Weighted cluster bounds for the Hubbard model on the hyperkagome lattice at n = 5/3

Spin-½ electrons move on an infinite three-dimensional lattice with sites A, B, C, D, E and F in each cell. Each cell's bonds, with the far end's cell offset in brackets, are A–B, A–C, A–D, B–C, B–E, C–F, D–B(1,0,0), D–E(1,0,0), E–C(0,1,0), E–F(0,1,0), F–A(0,0,1), F–D(0,0,1). Each site has four bonds.

  H = −Σ_bonds t T_ij + Σ_sites U d_i,

with T_ij = Σ_σ (c†_iσ c_jσ + h.c.), n_i = n_i↑ + n_i↓ and d_i = n_i↑ n_i↓. Here t = 1 and U = 16. There are n = 5/3 electrons per site, or 10 per cell, and e is the ground-state energy per site. How well do clusters of 2 to 9 sites, and stars, bound e from below?

Bounds are rounded outwards (lower ones down, upper ones up), and levels are rounded down unless marked “about”; a tiny safety margin can shift even round values. Unless stated otherwise, gaps and percentages come from the printed numbers.

Single bonds. Sharing each site's terms equally among its bonds writes H as a sum of two-site operators h.
  12 per cell: h = −T_12 + 4(d_1 + d_2). Its covalent and even ionic singlets form [[0, −2], [−2, 4]]. With N = 0 to 4 electrons the lowest levels are 0, −1, 2 − 2√2 ≥ −0.8285, 3 and 8.
A bond holds N = 10/3 on average, and the cheapest mixture has N = 3 and 4, with weights 2/3 and 1/3, so e ≥ 2 × [2/3 × (3) + 1/3 × (8)] ≥ 9.3333.

Stars. Give each site its own terms, with μ = 17, and half of each of its bonds. Its neighbours then enter through a single orbital 2, with hopping ½√(Σt²).
  Σt² = 4 × 1², so h = −T_12 + 16 d_1 − 17 n_1, with lowest levels 0, −8.5 − 0.5√293 ≥ −17.0587, −19.0359, −17.5 − 0.5√5 ≥ −18.6181 and −18 for N = 0 to 4.
So e ≥ [6 × (−19.0359) + 17 × 10]/6 ≥ 9.2974.

Upper bounds come from trial states. Uncorrelated sites, filled at random so as to minimize just the on-site terms, have energy 32/3. A Hartree–Fock state (local spins up to 0.17, a net spin of 0.17 per site) gives e ≤ 10.000953. Separate rods holding 19/24 of the bonds, in matrix-product states of bond dimension 50, give e ≤ 10.085595. A gap is the distance from a lower bound to 10.000953, relative to the energy 32/3 − 10.000953 ≈ 0.665714 gained over the uncorrelated sites.

Anderson's clusters. Averaging a ground state over the lattice's symmetries keeps its energy and gives equivalent terms equal means. All sites are equivalent. So if a cluster operator h has the same total coefficient, for each type of term, as one cell of H − μ Σ n_i, then 6e − 10μ = ⟨h⟩, which is at least the lowest level λ of h over all sectors of particle number and Sᶻ. Each bound has its own best μ, and a cluster's means refer to a mixture of the lowest states of h with the right density. The table gives the lower bound on e when each total is shared equally, and when the shares are optimized. Sites are named by position, so B100 is site B of cell (1,0,0).
row | sites | shape | bonds | largest sector | equal weights | optimized | gap | seconds
(a) | A000 B000 C000 | triangle | 3 | 9 | 9.999999 | 9.999999 | 0.14% | <0.1
(b) | A000 B000 C000 D000 | triangle, one dangling site | 4 | 36 | 9.759402 | 9.999999 | 0.14% | <0.1
(c) | D000 A100 B100 C100 E100 | two triangles | 6 | 100 | 9.923926 | 9.999999 | 0.14% | <0.1
(d) | A000 D000 B100 E100 C110 F110 | two triangles, one dangling site | 7 | 400 | 9.810079 | 9.999999 | 0.14% | 0.2
(e) | D010 E100 A110 B110 C110 E110 F110 | three triangles | 9 | 1225 | 9.909265 | 9.999999 | 0.14% | 0.8
(f) | A000 D000 A100 B100 C100 E100 C110 F110 | three triangles, one dangling site | 10 | 4900 | 9.855834 | 9.999999 | 0.14% | 4
(g) | D011 E101 F110 A111 B111 C111 D111 E111 F111 | four triangles | 12 | 15876 | 9.922649 | 9.999999 | 0.14% | 30
With equal weights (b), (c), (d), (e), (f) and (g) each lose to some smaller cluster. Once optimized, all rows tie.

Number the sites as listed, from 1. Row (b) has bonds 12 13 14 23. In its certificate, at μ = 18, h is the sum over rows of the coefficient times the average of the operators.
operators | equal share | mean at equal shares (uncertified) | optimized coefficient, rounded
T_ij, total −12:
  T_12, T_13 | 1/2 | 0.45 | −8
  T_14 | 1/4 | 0.76 | 0
  T_23 | 1/4 | 0.15 | −4
d_i, total 96:
  d_1 | 1/4 | 0.44 | 23.5
  d_2, d_3 | 1/2 | 0.74 | 47
  d_4 | 1/4 | 0.74 | 25.5
n_i, total −108:
  n_1 | 1/4 | 1.44 | −27.5
  n_2, n_3 | 1/2 | 1.74 | −55
  n_4 | 1/4 | 1.74 | −25.5
With 0, 1, 2, … electrons the lowest levels are about 0.00, −35.50, −66.64, −92.14, −111.76, −120.000, −120.000, −120.000, −120.000. The proved minimum gives e ≥ [−120.000001 + 18 × 10]/6 ≥ 9.999999. Equal weights let ⟨T_14⟩ exceed ⟨T_23⟩ by 0.61, and the optimum brings both to about 0.33.

Reweighting (b) gains 0.240597, or 99.6% of its gap at equal weights. By the unrounded bounds of separate runs, reweighting only T_ij gives 35% of that gain, only d_i gives 31% and only n_i gives 31%. Reweighting all but T_ij gives 31%, all but d_i gives over 99% and all but n_i gives over 99%.

Result: 9.999999 ≤ e ≤ 10.000953, a gap of 0.14%. The lower bound comes from row (b), as worked above.